16 strictly correlated electrons in a power-law dot with a Gaussian core

In the continuous plane, 16 electrons have a density ρ that is the sum of a part ∝ exp(−r²), holding 1, and a part ∝ (1 + r²/100)⁻⁵, holding 15. Pairs at distance d repel with w = 1/d. V is the least mean repulsion of any plan, a joint distribution of the 16 positions with density ρ.

Bounds on V are rounded outwards (lower ones down, upper ones up), and percentages come from the printed numbers unless stated otherwise.

A first bound uses only ∫r²ρ = 1·1 + 15·(100/3) = 501. As Σ_{i<j} d² = 16Σ|r_i|² − |Σr_i|², the mean d² of the 120 pairs is at most (2/15)·501 = 66.8, and since w is falling and convex in d², V is at least 120 times w at that d²: V ≥ 14.6.

Upper bounds. The mean number N(r) within r is 1, 2, … at r = 0.883, 1.41, 1.92, 2.40, 2.84, 3.27, 3.69, 4.13, 4.58, 5.07, 5.62, 6.26, 7.04, 8.09, 9.84. Cut ρ into 1600 thin annuli of equal weight, deal them into 100 equally likely configurations, optimize each one's angles and rotate it at random. Placing electrons at N(r) = t, 1 + t, 2 + t, … for 0 < t < 1 gives V ≤ 22.5415, the zigzag t, 2 − t, 2 + t, 4 − t, 4 + t, … gives 22.4791, and annealing the deal gives 22.4648 (8 s).

Lower bounds. Suppose w ≥ g = u(r) + u(r′) + Σ_{l≤L} K_l(r, r′) cos lθ at all radii and mutual angles θ, where each kernel K_l is positive semidefinite. Summed over all pairs and self-pairs, its term is a sum of squared multipole moments, which average at least those of ρ (zero for l > 0). So V ≥ 15∫ρu + ½∬ρρK₀ − ½Σ∫ρK_l(r, r). A semidefinite program finds g in 20 radial splines, and interval arithmetic checks it everywhere, lowering it slightly where needed. Gaps to the best plan are relative to its repulsion:
L | unknowns | V ≥ | gap | time | g at r = r′ = 4.1
0 | 210 | 16.3598 | 27% | 5 s | 0.122
1 | 420 | 20.4024 | 9.2% | 10 s | 0.172 + 0.074 cos θ
2 | 630 | 21.7253 | 3.3% | 13 s | 0.200 + 0.113 cos θ + 0.034 cos 2θ
3 | 840 | 22.2119 | 1.1% | 15 s | 0.219 + 0.140 cos θ + 0.055 cos 2θ + 0.017 cos 3θ
4 | 1050 | 22.3834 | 0.36% | 18 s | 0.231 + 0.159 cos θ + 0.070 cos 2θ + 0.029 cos 3θ + 0.009 cos 4θ
6 | 1470 | 22.4417 | 0.10% | 27 s | 0.241 + 0.176 cos θ + 0.084 cos 2θ + 0.040 cos 3θ + 0.017 cos 4θ + 0.006 cos 5θ + 0.001 cos 6θ
8 | 1890 | 22.4427 | 0.098% | 35 s | 0.241 + 0.176 cos θ + 0.084 cos 2θ + 0.039 cos 3θ + 0.016 cos 4θ + 0.006 cos 5θ + 0.001 cos 6θ
Terms of g under 0.0005 in size are left out.

So 22.4427 ≤ V ≤ 22.4648. What follows is uncertified. In the best plan, multipole fluctuations account for 3% of the unrounded gap (l = 0), 6% (l = 1), 4% (l = 2), 6% (l = 3), 4% (l = 4) and 3% (l = 5). The rest is any other l, w − g on the plan's pairs, and discretization.

The bound's derivative approximates the Kantorovich potential v = δV/δρ; a trap −v would balance the repulsion. The last three columns are averages over the best plan, for an electron at r and for the count within r:
r | N(r) | ρ | v − v(14) | r² × outward force | distance to nearest neighbour | count's variance
0.36 | 0.20 | 0.47 | 3.72 | 0.03 | 1.7 | 0.2
0.65 | 0.60 | 0.40 | 3.64 | 0.15 | 1.7 | 0.2
1.5 | 2.17 | 0.20 | 3.23 | 1.15 | 1.8 | 0.4
2.3 | 3.79 | 0.15 | 2.83 | 2.63 | 2.2 | 0.5
3.1 | 5.61 | 0.12 | 2.44 | 4.47 | 2.5 | 0.3
3.8 | 7.25 | 0.097 | 2.13 | 6.23 | 2.7 | 0.9
4.5 | 8.83 | 0.076 | 1.84 | 8.14 | 2.9 | 0.3
5.3 | 10.43 | 0.055 | 1.53 | 10.02 | 3.4 | 0.6
6.3 | 12.06 | 0.036 | 1.21 | 11.86 | 3.8 | 0.4
7.8 | 13.76 | 0.018 | 0.821 | 13.38 | 4.7 | 0.7
11 | 15.37 | 0.0036 | 0.291 | 14.89 | 6.8 | 0.2
14 | 15.80 | 0.00084 | 0 | 15.31 | 9.3 | 0.2

How closely the rounded series for g follow w at r = r′ = 4.1 (rounded and not yet lowered, they can slightly exceed it):
θ | w | L = 1 | L = 2 | L = 4 | L = 8
15° | 0.934 | 0.243 | 0.339 | 0.470 | 0.521
30° | 0.471 | 0.236 | 0.315 | 0.399 | 0.421
45° | 0.319 | 0.224 | 0.280 | 0.314 | 0.318
60° | 0.244 | 0.209 | 0.240 | 0.242 | 0.244
75° | 0.200 | 0.191 | 0.200 | 0.196 | 0.200
90° | 0.172 | 0.172 | 0.166 | 0.170 | 0.172
105° | 0.154 | 0.153 | 0.141 | 0.154 | 0.152
120° | 0.141 | 0.135 | 0.127 | 0.141 | 0.140
150° | 0.126 | 0.108 | 0.119 | 0.124 | 0.127
180° | 0.122 | 0.098 | 0.121 | 0.122 | 0.121

Each program's dual is a relaxed pair distribution. In any plan 16 + 2⟨Σ_{i<j} cos lθ⟩ is a mean square, but these distributions need to keep it nonnegative only for l ≤ L:
l | L = 1 | L = 2 | L = 4 | L = 8 | plan
1 | 0.2 | 0.1 | 0.2 | 0.3 | 0.2
2 | −215 | 1.0 | 0.9 | 0.7 | 1.2
3 | 59 | −194 | 4 | 4 | 3
4 | 228 | 73 | 5 | 2.2 | 4
5 | −49 | 31 | −115 | 14 | 17
6 | −168 | 184 | 91 | 7 | 3